Confinement by zero-point motion across flat valleys

(a) A particle in four dimensions has H = −∇² + V with V = 8x²y² + x²z²/2 + x²u²/2 + y²z²/2 + 18y²u² (ħ²/2m = 1). E₀ is its lowest energy. V vanishes along every axis. Show that the spectrum is discrete all the same, and enclose E₀.
(b) As in (a), with V = 8x²y² + x²z²/2 + 18x²u² + y²z²/2 + 18y²u².

Bounds are rounded outwards (lower ones down, upper ones up), and the constant 1.018 is rounded down. Percentage gaps come from the rounded numbers as printed.

(a) Split each term 2kx²y² of V into equal halves. One borrows a share s of y's kinetic energy, with −s∂²/∂y² + kx²y² ≥ √(sk)|x|, and the other borrows likewise from x. What is left separates, and −μ∂²/∂x² + g|x| ≥ 1.018(μg²)^(1/3) by the first zero of Ai′. That operator has a discrete spectrum, so H has too.

Let x lend 9/64, y lend 9/64, z lend 1/4 and u lend 1/4 to each term that contains it. Then
  x: μ = 1 − 3(9/64) = 37/64, g = √((9/64)·4) + √((1/4)·(1/4)) + √((1/4)·(1/4)) = 3/4 + 1/4 + 1/4 = 5/4, μg² = 925/1024
  y: μ = 1 − 3(9/64) = 37/64, g = √((9/64)·4) + √((1/4)·(1/4)) + √((1/4)·9) = 3/4 + 1/4 + 3/2 = 5/2, μg² = 925/256
  z: μ = 1 − 2(1/4) = 1/2, g = √((9/64)·(1/4)) + √((9/64)·(1/4)) = 3/16 + 3/16 = 3/8, μg² = 9/128
  u: μ = 1 − 2(1/4) = 1/2, g = √((9/64)·(1/4)) + √((9/64)·9) = 3/16 + 9/8 = 21/16, μg² = 441/512
so E₀ ≥ 1.018[(925/1024)^(1/3) + (925/256)^(1/3) + (9/128)^(1/3) + (441/512)^(1/3)] > 3.93.

Upper bound. Let ψ² be Gaussian with variances (α, β, δ, ε) and mean 0, so that its kinetic energy is 1/(4α) + 1/(4β) + 1/(4δ) + 1/(4ε). Here ⟨V⟩ = 8αβ + αδ/2 + αε/2 + βδ/2 + 18βε. With α = 1/3, β = 1/6, δ = 1 and ε = 1/3, E₀ ≤ (3/4 + 3/2 + 1/4 + 3/4) + (4/9 + 1/6 + 1/18 + 1/12 + 1) = 5.

So 3.93 ≤ E₀ ≤ 5.00, a gap of 21% of the upper bound.

(b) Let x lend 4/25, y lend 4/25, z lend 4/25 and u lend 9/25 to each term that contains it. Then
  x: μ = 1 − 3(4/25) = 13/25, g = √((4/25)·4) + √((4/25)·(1/4)) + √((9/25)·9) = 4/5 + 1/5 + 9/5 = 14/5, μg² = 2548/625
  y: μ = 1 − 3(4/25) = 13/25, g = √((4/25)·4) + √((4/25)·(1/4)) + √((9/25)·9) = 4/5 + 1/5 + 9/5 = 14/5, μg² = 2548/625
  z: μ = 1 − 2(4/25) = 17/25, g = √((4/25)·(1/4)) + √((4/25)·(1/4)) = 1/5 + 1/5 = 2/5, μg² = 68/625
  u: μ = 1 − 2(9/25) = 7/25, g = √((4/25)·9) + √((4/25)·9) = 6/5 + 6/5 = 12/5, μg² = 1008/625
so E₀ ≥ 1.018[(2548/625)^(1/3) + (2548/625)^(1/3) + (68/625)^(1/3) + (1008/625)^(1/3)] > 4.93.

Upper bound. Here ⟨V⟩ = 8αβ + αδ/2 + 18αε + βδ/2 + 18βε. With α = 1/5, β = 1/5, δ = 6/5 and ε = 1/5, E₀ ≤ (5/4 + 5/4 + 5/24 + 5/4) + (8/25 + 3/25 + 18/25 + 3/25 + 18/25) = 143/24 < 5.96.

So 4.93 ≤ E₀ ≤ 5.96, a gap of 17% of the upper bound.